Ten bosons on Haldane's sphere at 2l = 19 with softened Coulomb repulsion

N = 10 bosons share the 20 orbitals of one Landau level on a sphere, a finite shell with l = 19/2. That is one flux quantum above the value 2l = 2 N − 2 of Laughlin's ν = 1/2 state. With n_m the number of pairs of angular momentum 2l − m (m even), and Haldane's pseudopotentials V_m as coefficients,
H = 0.5637 n₀ + 0.3312 n₂ + 0.2579 n₄ + 0.2217 n₆ + 0.2002 n₈ + 0.1863 n₁₀ + 0.1769 n₁₂ + 0.1706 n₁₄ + 0.1666 n₁₆ + 0.1645 n₁₈.
These are the rounded values for 1/√(r² + 1) (in units of e²/εℓ) in the n = 0 Landau level, with r the chord in magnetic lengths ℓ and radius √(19/2). There is no neutralizing background. Bound the ground-state energy E.

Bounds are rounded outwards (lower ones down, upper ones up), and the certificate's constant down. Gaps come from the printed numbers, and the shares of the excess are rounded to sum to 100%.

The 10 numbers n_m ≥ 0 sum to 45. Spread evenly over the pair states they give 13.262, the mean energy of all 2.0×10⁷ states. The occupations 20000004000000030001 of the L_z orbitals give E ≤ 11.933. An unrestricted condensate (0.4 s) gives E ≤ 12.439. The best vector in 360,002 occupation states (39 s) gives E ≤ 10.775. Gaps to the best upper bound are given as shares of the 2.487 gained below that mean.

Minimizing ⟨H⟩ over mean n_m, under conditions that every state obeys, bounds E from below. The rank-k density multipole has the square G_k = 10 + 2 Σ R_k(m) n_m ≥ 0, where the 6j symbol in R_k(m) = 20(−1)^m{19/2 19/2 19−m; 19/2 19/2 k} makes it a polynomial in x = (19 − m)(20 − m)/199.5 − 1: R₁ = x, R₂ = (399 x² + 2 x − 133)/264.
With G₁ alone, the minimum 9.886 has n₆ = 40.8 and n₈ = 4.2, where R₁ ≈ −0.088, −0.338 and G₁ = 0. Dually, with rounded multipliers, every V_m ≥ 0.2292 + 0.0858 R₁, and Σ R_k n_m ≥ −5, so E ≥ 45·0.2292 − 5·0.0858 ≥ 9.885.
With G₁ and G₂ alone, the minimum 10.434 has n₄ ≈ 29.51, n₆ = 279/58 and n₁₈ = 363/34, where R₂ ≈ −0.440, −0.493, 0.970 and G₁ = G₂ = 0. Dually, again with rounded multipliers, every V_m ≥ 0.2487 + 0.1184 R₁ + 0.0339 R₂, so E ≥ 45·0.2487 − 5·0.1523 ≥ 10.430.
With G₁, …, G₃ alone, the minimum 10.665 has n₂ ≈ 7.25, n₄ ≈ 19.19, n₁₀ ≈ 3.43 and n₁₂ ≈ 15.13, where R₃ ≈ −0.425, −0.300, 0.418, 0.159 and G₁ = G₂ = G₃ = 0.
With G₁, …, G₄ alone, the minimum 10.672 has n₂ ≈ 7.61, n₄ ≈ 18.29, n₁₀ ≈ 7.45, n₁₂ ≈ 10.51 and n₁₈ ≈ 1.13, where R₄ ≈ −0.383, 0.209, −0.354, −0.408, 0.900 and G₁ = G₂ = G₃ = G₄ = 0.
Each row gives the bound, and the multipole that its minimum violates most, both from unrounded n_m.
conditions | E ≥ | gap | worst multipole | time
G_k, k ≤ 1 | 9.886 | 36% | G₂ = −33 | <1 ms
G_k, k ≤ 2 | 10.434 | 14% | G₃ = −27 | <1 ms
G_k, k ≤ 3 | 10.665 | 4.4% | G₄ = −2.3 | <1 ms
G_k, k ≤ 4 | 10.672 | 4.1% | G₇ = −4.0 | <1 ms
G_k, k ≤ 5 | 10.672 | 4.1% | G₇ = −4.0 | 1 ms
G_k, k ≤ 6 | 10.672 | 4.1% | G₇ = −4.0 | 1 ms
G_k, k ≤ 8 | 10.672 | 4.1% | all ≥ 0 | 2 ms
Onsager's choice, subtracting the potential's own multipole expansion, gives 10.461 (gap 13%).

A rounded certificate for the full linear program subtracts
0.0783 G₁ + 0.038 G₂ + 0.0138 G₃ + 0.0028 G₄ + 0.0001 G₇
from H, leaving the constant −1.33000 and pair energies ≥ 0.26664. So E ≥ 45·0.26664 − 1.33000 ≥ 10.668. The best trial state's excess of 0.107 over that sits, by unrounded values, in G₃ (27%), G₂ (25%), G₁ (23%), G₄ (14%) and n₆ (5%), with the other 6% in smaller terms. The unrounded certificate, which isn't printed, proves the stronger 10.672.

In all, 10.672 ≤ E ≤ 10.775, with the lower bound from the unrounded certificate.

The mean n_m at each optimum, and the structure factor from all the unrounded n_m (uncertified):
m | x | spread evenly | linear program | best trial
0 | 0.90 | 8.36 | 0 | 0.01
2 | 0.53 | 7.50 | 7.63 | 11.49
4 | 0.20 | 6.64 | 18.21 | 7.60
6 | −0.09 | 5.79 | 0 | 6.39
8 | −0.34 | 4.93 | 0 | 5.70
10 | −0.55 | 4.07 | 8.73 | 4.81
12 | −0.72 | 3.21 | 7.28 | 3.77
14 | −0.85 | 2.36 | 2.40 | 2.74
16 | −0.94 | 1.50 | 0.75 | 1.74
18 | −0.99 | 0.64 | 0 | 0.74
G_k/10 for k = 1, …, 12, linear program: 0, 0, 0, 0, 2.82, 1.52, 0, 0.96, 1.76, 2.03, 2.31, 2.04.
Best trial: 0.03, 0.07, 0.21, 0.54, 1.03, 1.42, 1.59, 1.64, 1.62, 1.58, 1.53, 1.50.

Adding ⟨H⟩ ≤ 10.775 and extremizing each quantity proves that every ground state has ⟨n₀⟩ ≤ 1.04, 3.96 ≤ ⟨n₂⟩ ≤ 13.51, ⟨G₈⟩ ≤ 41.40 and G₁ ≤ 1.32. As L(L + 1) = 99.75 G₁, its angular momentum is L ≤ 10, out of a possible 95.